The monomer–dimer gas on a two-dimensional net with coordination 2, 4 and 5

The infinite net has sites A, B, C and D in each cell (r₁,r₂). The bonds are A–B, A–C, A–C(0,−1), A–D, A–D(0,−1), B–C, B–C(−1,0), B–C(0,−1) and their translates, where a bare letter means cell 0. Dimers cover bonds, no two sharing a site, with activity z = 1. Bound the pressure p = lim (ln Z)/N per site.

Bounds are rounded outwards (lower ones down, upper ones up). Gaps and percentages come from the printed numbers.

By Heilmann–Lieb the matching polynomial's roots are real, with squares x ≤ 4(5 − 1) = 16. So p is the mean of g(x) = ½ ln(1 + x), whose derivatives alternate in sign. By Godsil, ⟨xᵏ⟩ counts closed walks of length 2k on the tree of self-avoiding paths.

From A, the paths of 1, 2, … steps number 5, 13, 42, 130, 382, and the closed walks of 2, 4, … steps 5, 5² + 3 + 2×4 + 2×1 = 38, 5³ + 2×5×13 + 3² + 2×4² + 2×1² + 42 = 340, then 3316 and 34082.
From B, the paths of 1, 2, … steps number 4, 16, 48, 138, 404, and the closed walks of 2, 4, … steps 4, 4² + 4×4 = 32, 4³ + 2×4×16 + 4×4² + 48 = 304, then 3110 and 33164.
From C, the paths of 1, 2, … steps number 5, 17, 50, 146, 428, and the closed walks of 2, 4, … steps 5, 5² + 2×4 + 3×3 = 42, 5³ + 2×5×17 + 2×4² + 3×3² + 50 = 404, then 4140 and 44074.
From D, the paths of 1, 2, … steps number 2, 8, 24, 74, 234, and the closed walks of 2, 4, … steps 2, 2² + 2×4 = 12, 2³ + 2×2×8 + 2×4² + 24 = 96, then 878 and 8656.
With two rings of 3 bonds per cell, the mean first departs from that on the tree of all non-reversing paths at k = 3: 289 − 6×2/4 = 286.

For k = 0, 1, …, the moments mₖ = ⟨xᵏ⟩ begin 1, 4, 31, 286, 2861, 29994, 324292, 3583990. The means of (16 − x)xᵏ begin 12, 33, 210, 1715, 15782, 155612.

A Gauss, Radau or Lobatto rule replaces the spectrum by a few weighted nodes with the same moments up to order K, fixing none, one or both ends of x's range as nodes. The others are the roots of a polynomial that is orthogonal under the weight which vanishes at those ends. The rule integrates a Hermite interpolant of g, whose remainder has one sign, so rules with a node at 0 give lower bounds and the others upper bounds.
K = 1: Lobatto gives (3/4) g(0) + (1/4) g(16), so p ≥ 0.354.
   Gauss gives g(4), so p ≤ 0.805.
K = 2: Radau gives (15/31) g(0) + (16/31) g(31/4), so p ≥ 0.559.
   Radau gives (48/53) g(11/4) + (5/53) g(16) ≈ 0.599 + 0.134, so p ≤ 0.733.
K = 3: Lobatto gives (477/1120) g(0) + 0.5381 g(70/11) + (61/1696) g(16) ≈ 0 + 0.537 + 0.051, so p ≥ 0.588.
   Gauss, from the roots of 5x² − 54x + 61, gives 0.66998 g((27 − 2√106)/5) + 0.3300 g((27 + 2√106)/5) ≈ 0.2763 + 0.3883, so p ≤ 0.665.
K = 4: Radau, from the roots of 183x² − 2578x + 6895, gives 0.3272 g(0) + 0.44336 g(3.5888) + 0.229445 g(10.4986) ≈ 0 + 0.33776 + 0.28018, so p ≥ 0.617.
   Radau, from the roots of 477x² − 4550x + 4165, gives 0.6168 g(1.026) + 0.3691 g(8.513) + 0.01406 g(16) ≈ 0.218 + 0.416 + 0.020, so p ≤ 0.654.
K = 5: Lobatto, from the roots of 12495x² − 160656x + 372995, gives 0.3013 g(0) + 0.4268 g(3.041) + 0.2666 g(9.817) + 0.005319 g(16) ≈ 0 + 0.2980 + 0.3174 + 0.0075, so p ≥ 0.622.
   Gauss, from the roots of 1128x³ − 19383x² + 80218x − 42607, gives 0.50225 g(0.6209) + 0.32681 g(5.498) + 0.17094 g(11.06) ≈ 0.121 + 0.306 + 0.213, so p ≤ 0.640.
K = 6: Radau, from the roots of 85214x³ − 1747499x² + 10049904x − 13889891, gives 0.2514 g(0) + 0.36754 g(2.0243) + 0.2507 g(7.032) + 0.13039 g(11.451) ≈ 0 + 0.20337 + 0.26116 + 0.16441, so p ≥ 0.6289.
   Radau, from the roots of 1798242x³ − 28685397x² + 106756752x − 48585373, gives 0.4705 g(0.5274) + 0.324455 g(4.84065) + 0.202957 g(10.5839) + 0.002076 g(16) ≈ 0.09964 + 0.28631 + 0.24858 + 0.00294, so p ≤ 0.6375.

Gaps are relative to the last row's midpoint, p ≈ 0.632, and some odd K are skipped.
K | p ≥ | p ≤ | gap/p
6 | 0.6289 | 0.6375 | 1.4%
7 | 0.6300 | 0.6343 | 0.68%
8 | 0.6315 | 0.6338 | 0.36%
10 | 0.63215 | 0.63275 | 0.095%
12 | 0.63232 | 0.63250 | 0.028%
14 | 0.632374 | 0.632422 | 0.0076%
These rules and 14 exact moments took 1 s. The Mayer series begins 2 − 31/4 + 143/3 − 2861/8 ≈ −315.7, with growing terms. Over a range of z, K = 8 gives:
z | p ≥ | p ≤
1/4 | 0.290595 | 0.290615
1/2 | 0.44229 | 0.44259
1 | 0.6315 | 0.6338
2 | 0.8519 | 0.8617
4 | 1.095 | 1.124
10 | 1.437 | 1.514

The covered share of the sites is ρ = ⟨zx/(1 + zx)⟩. Its derivatives in x alternate too, and the rules without the top node are Padé approximants. These are the first few.
ρ ≤ 4z/(1 + 4z) = 0.8000
ρ ≥ 16z/(4 + 31z) ≥ 0.4571
ρ ≤ (20z + 61z²)/(5 + 54z + 61z²) = 0.6750
ρ ≥ (732z + 4639z²)/(183 + 2578z + 6895z²) ≥ 0.5562
ρ ≤ (4512z + 42564z² + 42607z³)/(1128 + 19383z + 80218z² + 42607z³) ≤ 0.6257
K = 14 gives 0.59918 ≤ ρ ≤ 0.59957. The Bethe approximation, which ignores rings, gives p ≈ 0.6336, and that lies 0.19% of p above the upper bound.